The Hartree–Fock weight in KSe, from energy moments

KSe has a bond of 2.99 Å, with z pointing from K to Se. Ĥ is the Coulomb Hamiltonian of 7 electrons (46 more are frozen) in 9 orbitals: 12σ² 13σ² 6π³ of Hartree–Fock (ROHF) in def2-TZVP, and the 5 virtual combinations with the largest summed exchange integrals with them. Its rounded integrals define a finite-basis problem, not the continuum one. Energies are in mEh, with totals counted from E(ROHF) = −2999.032 Eh. The spin-averaged Fock levels are 12σ −724 (91% on Se), 13σ −265 (96% on Se), 6π −253/−109, 7π 953/959, 14σ 962 and 2δ 971/972. Percentages are uncertified weights of orbitals on atoms and, below, of vectors in excitations i → a of the ROHF determinant (only the largest are listed).

ψ is the lowest of 1512 ²B₂ states (in C₂v), with energy E₀. Bound w = |⟨Φ|ψ⟩|², for the ROHF determinant Φ, from its Lanczos coefficients a_k (diagonal) and b_k, which encode its energy moments, and a sharp floor under the second level. Bounds are rounded outwards. Widths are taken from the printed bounds; other table entries, intermediate steps and diagnostics use unrounded values.

As exceptions, (V/D)², the share of the variance and the share of the slack come from the printed numbers.

The second ²B₂ level (71% 6π → 7π), rounded down, is β = 742. A verified Cholesky factorization of Ĥ − β plus a rank-one term proves that only ψ lies below it (this step needs the whole matrix, and is not timed below). So w is Φ's whole weight below 742. These are the heaviest excitations in ψ, each with the norm V and mean energy D of its part of ĤΦ, and the first-order weight (V/D)² (all uncertified):
excitation | coupling V | energy D | (V/D)² | weight in ψ
12σ → 2δ | 120 | 1451 | 0.0068 | 0.0059
13σ 6π → 7π 2δ | 149 | 1923 | 0.0060 | 0.0046
13σ 6π → 7π 14σ | 144 | 1971 | 0.0053 | 0.0039
6π² → 2δ² | 130 | 1920 | 0.0046 | 0.0034
12σ 13σ → 6π 7π | 82 | 1389 | 0.0035 | 0.0027

Their V² make up 65% of the variance, b₁² = 354.05². With a₁ = 0, Cantelli's inequality gives w ≥ 742²/(742² + 354.05²) ≈ 0.814. Next, a₂ = 2106.08, so the Ritz values are 1053.04 ∓ √(1053.04² + 354.05²) = −57.93 and 2164.01. As E₀ is below the first, averaging (Ĥ − 2164.01)² in Φ gives w ≤ (354.05² + 2164.01²)/2221.94² ≈ 0.974 (Gauss). For the other side, the pivots of the Lanczos matrix minus β start from d₁ = −742, with d₂ = 2106.08 − 742 + 354.05²/742 = 1533.0. Closing the chain with a* = β + b₂²/d₂ = 742 + 552.65²/1533.0 = 941.2 makes β an eigenvalue, with the levels −67, 742 and 2372.3 (Gauss–Radau) and the lowest eigenvector (1, −0.1893, 0.1038). No spectrum with these moments has less weight below β (Chebyshev–Markov–Stieltjes), so w ≥ 1/(1 + 0.1893² + 0.1038²) ≈ 0.955.

Repeating this for 6 steps (12 ms to find a_k and b_k), the lowest levels also enclose E₀ (Lehmann, Ritz). The last column uses the uncertified w = 0.96969:
k | a_k | b_k | d_k | a* | E₀ ≥ | E₀ ≤ | w ≥ | w ≤ | width/(1 − w)
1 | 0 | 354 | −742 | 573 | −169.0 | 0 | 0.814 | 1 | 6.1
2 | 2106 | 553 | 1533 | 941 | −67.1 | −57.9 | 0.955 | 0.974 | 0.63
3 | 3182 | 1189 | 2241 | 1373 | −61.7 | −60.4 | 0.9676 | 0.9709 | 0.11
4 | 2948 | 1245 | 1575 | 1726 | −61.18 | −60.94 | 0.96913 | 0.96995 | 0.027
5 | 4222 | 1388 | 2497 | 1514 | −61.057 | −61.019 | 0.96957 | 0.96974 | 0.0056
6 | 4335 | 1421 | 2821 | 1458 | −61.0347 | −61.0292 | 0.969675 | 0.969702 | 0.00089

At k = 3, 63% of the slack is in the lower bound, whose spectrum puts 0.0063 at 742. The true second level has 6.9×10⁻⁷, and the heaviest excited levels have 0.0034 at 1224 (54% 12σ → 2δ), 0.0041 at 1421 (52% 12σ → 2δ) and 0.016 at 2103 (31% 13σ 6π → 7π 2δ), uncertified. Lowering β to 340 or 100 would leave w ≥ 0.9613 or 0.925. Knowing E₀ = −61.03 would give Eckart's w ≥ 742/803.03 > 0.923, and Gordon's w ≤ 1/(1 + (61.03/354.05)²) ≈ 0.972, and then [0.9674, 0.9700] at k = 2, [0.96936, 0.96973] at k = 3 and [0.969631, 0.969698] at k = 4.

Varying K–Se, with new orbitals each time:
K–Se | b₁ | a₂ | b₂ | β | w ≥ (Cantelli) | w at k = 2 | w later | heaviest excitation
2.60 Å | 355 | 2117 | 551 | 749 | 0.816 | [0.956, 0.975] | [0.9679, 0.9711] at k = 3 | 0.54% 12σ → 2δ
2.99 Å | 354 | 2106 | 553 | 742 | 0.814 | [0.955, 0.974] | [0.9676, 0.9709] at k = 3 | 0.59% 12σ → 2δ
3.50 Å | 352 | 2098 | 551 | 740 | 0.815 | [0.955, 0.975] | [0.9678, 0.9711] at k = 3 | 0.59% 12σ → 2δ
4.00 Å | 350 | 2096 | 550 | 741 | 0.817 | [0.956, 0.975] | [0.9680, 0.9712] at k = 3 | 0.60% 12σ → 2δ
4.80 Å | 349 | 2097 | 550 | 744 | 0.819 | [0.956, 0.975] | [0.9681, 0.9714] at k = 3 | 0.61% 12σ → 2δ